Exactly solvable pieces for the mixed-spin (1/2, 3/2) Heisenberg model on a bond-depleted simple cubic lattice, J = (1, 1, 1/3, 1)

Spins 1/2 (A and C sites) and 3/2 (B sites) sit on an infinite simple cubic lattice with 1/12 of its bonds removed. Its 3D cell has four sites (A1, A2, B, C), and A1(1,0,0) is A1 shifted by (1,0,0) cells. Each cell's eleven bonds form four symmetry classes:
class 1, J₁ = 1: A1–A1(1,0,0), A2–A2(1,0,0) (making chains)
class 2, J₂ = 1: B–B(1,0,0) (making chains)
class 3, J₃ = 1/3: A1–B, A1–B(0,1,0), A2–B, A2–B(0,−1,0) (making one-dimensional strands)
class 4, J₄ = 1: A1–C, A1–C(0,1,0), A2–C(0,0,−1), A2–C(0,−1,−1) (making one-dimensional strands)
H = Σ J Sᵢ·Sⱼ counts each bond once, with ħ = 1. Bound the ground-state energy per site, e.

Decimal bounds are rounded outwards (lower ones down, upper ones up). Gaps and percentages come from the printed numbers.

Let cₖ be the mean of ⟨S·S⟩ over class k. The classes have 1/2, 1/4, 1 and 1 bonds per site, so e = (1/2)c₁ + (1/4)c₂ + (1/3)c₃ + c₄. An operator inequality on a small piece, averaged over its symmetry copies, constrains c₁, c₂, c₃ and c₄ in any state. Minimizing e under such constraints gives a lower bound. A piece's sites are numbered as listed, and a sum of spins shares its letter with its quantum number.

Single bonds allow −3/4 ≤ c₁, c₄ ≤ 1/4 for spins 1/2 and 1/2, −15/4 ≤ c₂ ≤ 9/4 for spins 3/2 and 3/2 and −5/4 ≤ c₃ ≤ 3/4 for spins 1/2 and 3/2, so e ≥ −119/48, with the optimum c = (−3/4, −15/4, −5/4, −3/4).

Stars.
(a) On the four-arm star {C, A1, A1(0,−1,0), A2(0,0,1), A2(0,1,1)}, K = S₂+S₃+S₄+S₅ and T = S₁+K give S₁·K = (1/2)T(T+1) − (1/2)K(K+1) − 3/8, with minimum −3/2 at (K, T) = (2, 3/2) (next −1 at (1, 1/2), then 0 at (0, 1/2)). Its four bonds of class 4 give 4c₄ ≥ −3/2, which the last optimum's −3 violates.
(b) The four-arm star {A1, C, A1(1,0,0), A1(−1,0,0), C(0,1,0)} has the levels of (a). Its bonds 1–3, 1–4 (class 1) and 1–2, 1–5 (class 4) give 2c₁ + 2c₄ ≥ −3/2, which the last optimum's −3 violates.
(c) On the four-arm star {B, A1, A2, B(1,0,0), B(−1,0,0)}, K = S₂+S₃+S₄+S₅ and T = S₁+K give S₁·K = (1/2)T(T+1) − (1/2)K(K+1) − 15/8, with minimum −15/2 at (K, T) = (4, 5/2) (next −6 at (3, 3/2), then −9/2 at (2, 1/2)). Its bonds 1–4, 1–5 (class 2) and 1–2, 1–3 (class 3) give 2c₂ + 2c₃ ≥ −15/2, which the last optimum's −10 violates.
(d) On the six-arm star {A1, C, A1(1,0,0), A1(−1,0,0), C(0,1,0), B, B(0,1,0)}, K = S₂+…+S₇ and T = S₁+K give S₁·K = (1/2)T(T+1) − (1/2)K(K+1) − 3/8, with minimum −3 at (K, T) = (5, 9/2) (next −5/2 at (4, 7/2), then −2 at (3, 5/2)). Its bonds 1–3, 1–4 (class 1), 1–6, 1–7 (class 3) and 1–2, 1–5 (class 4) give 2c₁ + 2c₃ + 2c₄ ≥ −3, which the last optimum's −11/2 violates.
By (a), (b), (c) and (d), e = (1/8)(4c₄) + (5/24)(2c₁ + 2c₄) + (1/8)(2c₂ + 2c₃) + (1/24)(2c₁ + 2c₃ + 2c₄) ≥ −3/16 − 5/16 − 15/16 − 1/8 = −25/16, now at c = (−3/8, −3, −3/4, −3/8).

Complete multipartite pieces.
(e) On the square {A1, B(1,0,0), A1(1,0,0), B} (opposite corners first), K = S₁+S₂, L = S₃+S₄ and T = K+L give K·L = (1/2)T(T+1) − (1/2)L(L+1) − (1/2)K(K+1), with minimum −6 at (K, L, T) = (2, 2, 0) (next −5 at (2, 2, 1)). Its bonds 1–3 (class 1), 2–4 (class 2) and 1–4, 2–3 (class 3) give c₁ + c₂ + 2c₃ ≥ −6, which the last optimum's −39/8 satisfies.
They gain nothing, as c = (−3/8, −3, −3/4, −3/8) still satisfies all 4 inequalities kept for these pieces. The others aren't listed here.

Trial states give upper bounds.
Put B and C down and A1 and A2 up, reversing with each step along the first axis. Then 2 of 2, 1 of 1, 4 of 4 and 4 of 4 bonds are antiparallel, so c = (−1/4, −9/4, −3/4, −1/4) and e ≤ −19/16 = −1.1875.
On each antiparallel bond of class 1, 2 or 4, with i up and j down, now apply exp(−2iθ SˣᵢSʸⱼ), and write s = sin θ, u = cos θ. These gates commute, and a partner of spin S shortens a site's mean spin by u^(2S). Summing 2S over a site's partners gives m = 4 (A1, A2, C) and 6 (B). With g = uᵐ⁻¹, a gated bond's ⟨S·S⟩ is multiplied by gᵢgⱼ + s(gᵢ + gⱼ), and any other's by u^(2S) for each partner that its ends don't share:
  c₁ = −(1/4)u⁶ − (1/2)su³
  c₂ = −(9/4)u¹⁰ − (9/2)su⁵
  c₃ = −(3/4)u¹⁰
  c₄ = −(1/4)u⁶ − (1/2)su³
At s = 0.17, c ≈ (−0.3103, −2.6541, −0.6477, −0.3103) and e ≤ −1.3448.

Each row keeps the pieces above it, except in the last column. Gaps run from the exact fractions above to the −1.3448 of the gated state, relative to its magnitude.
pieces added | inequalities kept for these pieces (the strongest for each left side) | e ≥ | gap | e ≥ from these and single bonds
single bonds | 8 | −2.4792 | 84% | −2.4792
stars | 21 | −1.5625 | 16% | −1.5625
complete multipartite pieces | 4 | −1.5625 | 16% | −2.0625
The last column also rests on:
  4c₄ ≥ −2, from equal weights on the square {A1, A2(0,1,1), C, C(0,1,0)} (opposite corners first)
  for complete multipartite pieces, e = (1/3)c₁ + (1/12)c₂ + (1/6)(c₁ + c₂ + 2c₃) + (1/4)(4c₄) ≥ −1/4 − 5/16 − 1 − 1/2 = −33/16
Of the inequalities kept in all rows together, 19 aren't printed above, as no bound in the table needs them.

So −1.5625 ≤ e ≤ −1.3448. The gated state leaves slack 0.2588 in (a), 0.2588 in (b), 0.8964 in (c) and 0.4634 in (d). Multiplied by 1/8, 5/24, 1/8 and 1/24, that is 15%, 25%, 51% and 9% of the gap of 0.2177. With e ≤ −1.3448, single bonds and the lettered inequalities force c₁ ≤ 0.144; c₂ ≤ −2.129; c₃ ≤ 0.466; −0.375 ≤ c₄ ≤ 0.033.

Varying J₄ alone also uses:
  2c₂ ≥ −6, from equal weights on the two-arm star {B, B(1,0,0), B(−1,0,0)}
  2c₁ + c₃ ≥ −7/4, from equal weights on the three-arm star {A1, A1(1,0,0), A1(−1,0,0), B}
The bound is then a broken line:
J₄ | optimal c | e ≥
0 to 1/2 | (−1/2, −3, −3/4, −1/4) | −5/4 − (1/4)J₄
1/2 to 2 | (−3/8, −3, −3/4, −3/8) | −19/16 − (3/8)J₄